He⁺ in a spherical cavity with a Robin wall: Temple and Lehmann bounds

In atomic units, H = −½∇² − 2/r acts in the 3D continuum region r < 8, with ∂ψ/∂r = −½ψ at r = 8. Enclose E, the second level with ℓ = 3. Levels are counted within that sector.

Bounds, including intermediate ones, are rounded outwards (lower ones down, upper ones up). Gaps and percentages come from the printed numbers.

If E < ρ ≤ E₃, the third level, then (H − E)(H − ρ) ≥ 0. That gives Temple's E ≥ ⟨H⟩ − variance/(ρ − ⟨H⟩) whenever ⟨H⟩ < ρ. A polynomial with two nodes whose local energy Hψ/ψ is proved to exceed 0.675 shows that E₃ does too. Rounding down, take ρ = 0.67.

Put r = 8x and write the radial function as r³ f(x). On 0 < x < 1,
  Hf = [−x f″ − 8f′ − 32f]/(128x).
The measure is x⁸ dx, and f needs f′(1) = −7f(1). The first three basis functions are
  f₁ = 8 − 7x,  Hf₁ = −(25/16)/x + 7/4
  f₂ = 9x − 8x²,  Hf₂ = −(9/16)/x − 9/8 + 2x
  f₃ = 10x² − 9x³,  Hf₃ = −45/32 − (25/64)x + (9/4)x²
i, j | ⟨fᵢ, fⱼ⟩ | ⟨fᵢ, Hfⱼ⟩ | ⟨Hfᵢ, Hfⱼ⟩
1, 1 | 181/495 | −1/60 | 11/2016
1, 2 | 53/165 | −9/880 | 2021/322560
2, 2 | 41/143 | −1/264 | 1511/197120
1, 3 | 245/858 | −1/176 | 2867/405504
2, 3 | 47/182 | 1/1248 | 2043/225280
3, 3 | 107/455 | 1063/192192 | 6511/585728

The 2×2 secular equation 451584ε² − 110528ε − 11271 = 0 has roots −0.077459 and 0.32222 (rounded up), so E ≤ 0.32222. Lehmann's vector, which maximizes the Temple bound, is near
  f = 5f₁ − 6f₂ = 40 − 89x + 48x²,
  Hf = −(71/16)/x + 31/2 − 12x,
with ⟨H⟩ = 78/245 ≈ 0.318 and variance 0.09002. Subtracting 0.09002/0.352 ≈ 0.256 gives E ≥ 0.062.
The 3×3 secular equation ε³ − 1.080413ε² + 0.1070323ε + 0.01644142 ≈ 0 has roots −0.081501, 0.21248 and 0.94945 (rounded up), so E ≤ 0.21248. Lehmann's vector is near
  f = 17f₁ − 34f₂ + 16f₃ = 136 − 425x + 432x² − 144x³,
  Hf = −(119/16)/x + 91/2 − (297/4)x + 36x²,
with ⟨H⟩ = 7251/33086 ≈ 0.219156 and variance 0.0072416. Subtracting 0.0072416/0.45084 ≈ 0.016062 gives E ≥ 0.2030.

More polynomials close the gap, which is given relative to Δ = E₃ − E ≈ 0.471:
functions | Ritz upper | Temple with Ritz's vector | Lehmann lower | gap/Δ | seconds
2 | 0.33 | 0.05 | 0.06 | 0.57 | 0.003
3 | 0.2125 | 0.1873 | 0.2038 | 0.018 | 0.007
4 | 0.204924 | 0.204432 | 0.204830 | 2.0e-4 | 0.004
5 | 0.2048614 | 0.2048463 | 0.2048547 | 1.4e-5 | 0.005
7 | 0.20485935534 | 0.20485935433 | 0.20485935473 | 1.3e-9 | 0.008

At ρ = 0.67, raising the lower bound from 0.2038 to 0.20485935473 closes 12% of the 3-function gap.

Local-energy bounds on the same level with ∂ψ/∂r = −σψ at r = 8:
σ | lower | upper
0 | 0.13321 | 0.13322
0.1 | 0.14891 | 0.14892
1 | 0.25163 | 0.25164
∞ (ψ = 0) | 0.36622 | 0.36623